Anticommutation bounds for the Kitaev model in a field on a 12-site fragment of the honeycomb lattice

With Pauli matrices X, Y, Z on 12 sites, H is the sum of
−2XᵢXⱼ on i–j = 1–2, 3–4, 5–8, 7–10, 9–11
−YᵢYⱼ on i–j = 2–3, 6–9, 7–8, 11–12
−2ZᵢZⱼ on i–j = 3–6, 4–7, 9–10
−2Zᵢ on every site
Bound its lowest eigenvalue E₀.

Bounds, including those on the stars' eigenvalues, are rounded outwards (lower ones down, upper ones up). Percentages come from the printed bounds.

The 24 terms alone give E₀ ≥ −20×2 − 4×1 = −44. If strings P anticommute in pairs, (Σ cP)² = Σ c². Split H into such groups, and add up their minima:
  −2X₁X₂ − 2Z₁ ≥ −√8
  −2X₃X₄ − Y₂Y₃ − 2Z₃ ≥ −3
  −2X₅X₈ − Y₇Y₈ − 2Z₈ ≥ −3
  −2X₇X₁₀ − 2Z₁₀ ≥ −√8
  −2X₉X₁₁ − Y₆Y₉ − 2Z₉ ≥ −3
  −Y₁₁Y₁₂ − 2Z₁₂ ≥ −√5
  the 9 terms left, one by one, ≥ −18
So E₀ ≥ −2×√8 − 3×3 − √5 − 9×2 ≥ −34.893.

Halving some terms between two groups does better:
  −X₁X₂ − 0.5Y₂Y₃ − 2Z₂ ≥ −√5.25
  −X₁X₂ − 2Z₁ ≥ −√5
  −X₃X₄ − 0.5Y₂Y₃ − 2Z₃Z₆ ≥ −√5.25
  −X₃X₄ − 2Z₃ ≥ −√5
  −X₅X₈ − 0.5Y₇Y₈ − 2Z₈ ≥ −√5.25
  −X₅X₈ − 2Z₅ ≥ −√5
  −X₇X₁₀ − 0.5Y₇Y₈ − 2Z₄Z₇ ≥ −√5.25
  −X₇X₁₀ − 2Z₉Z₁₀ ≥ −√5
  −X₉X₁₁ − 0.5Y₆Y₉ − 2Z₉ ≥ −√5.25
  −X₉X₁₁ − 0.5Y₁₁Y₁₂ − 2Z₁₁ ≥ −√5.25
  −0.5Y₆Y₉ − 2Z₆ ≥ −√4.25
  −0.5Y₁₁Y₁₂ − 2Z₁₂ ≥ −√4.25
  −2Z₄ ≥ −2
  −2Z₇ ≥ −2
  −2Z₁₀ ≥ −2
So E₀ ≥ −6×√5.25 − 4×√5 − 2×√4.25 − 3×2 ≥ −32.816.

Or split H into stars, each with the field on a site and half of each of its bonds. Their lowest eigenvalues are at least −2.237 for {1,5}, −2.292 for {2,8,11}, −3.202 for {3,7,9}, −3.163 for {4,10}, −3.042 for {6} and −2.062 for {12}, so E₀ ≥ −32.386.

From above, take a stabilizer state with Z₁ = Z₂ = Z₃ = Z₄ = Z₅ = Z₆ = Z₇ = Z₈ = Z₉ = Z₁₀ = Z₁₁ = Z₁₂ = +1. Then Z₃Z₆ = Z₃·Z₆ = +1, Z₄Z₇ = Z₄·Z₇ = +1 and Z₉Z₁₀ = Z₉·Z₁₀ = +1. The other 9 terms average 0, as each anticommutes with one of these (X₁X₂ with Z₁, X₃X₄ with Z₃, X₅X₈ with Z₅, X₇X₁₀ with Z₇, X₉X₁₁ with Z₉, Y₂Y₃ with Z₂, Y₆Y₉ with Z₆, Y₇Y₈ with Z₇, …). So E₀ ≤ −15×2 = −30.

A Lanczos vector on 4096 states certifies E₀ ≤ −32.09268. Relative to that upper bound, the groups are 2.3% off, the stars 0.91% and the stabilizer state 6.5%. A moment bound minimizes ⟨H⟩ requiring only ⟨O†O⟩ ≥ 0, for O in the span of 1 and:
  the 36 single Paulis (114 moments after symmetry): E₀ ≥ −32.803, 2.2% off
  the 24 terms, knowing only which anticommute (Lovász): E₀ ≥ −32.272, 0.56% off
  the terms, with their true products (258 moments): E₀ ≥ −32.153, 0.19% off
  + all strings on a site or bond (966 moments, 0.6 s): E₀ ≥ −32.0934, 0.0022% off
  + products of touching terms (1209 moments, 1 s): E₀ ≥ −32.0928, <0.001% off

Uncertified means of each type of term:
term | Lovász | last relaxation | a ground state
XX | 0.366 | 0.337 | 0.337
YY | 0.175 | 0.162 | 0.162
ZZ | 0.937 | 0.931 | 0.931
Z | 0.929 | 0.937 | 0.937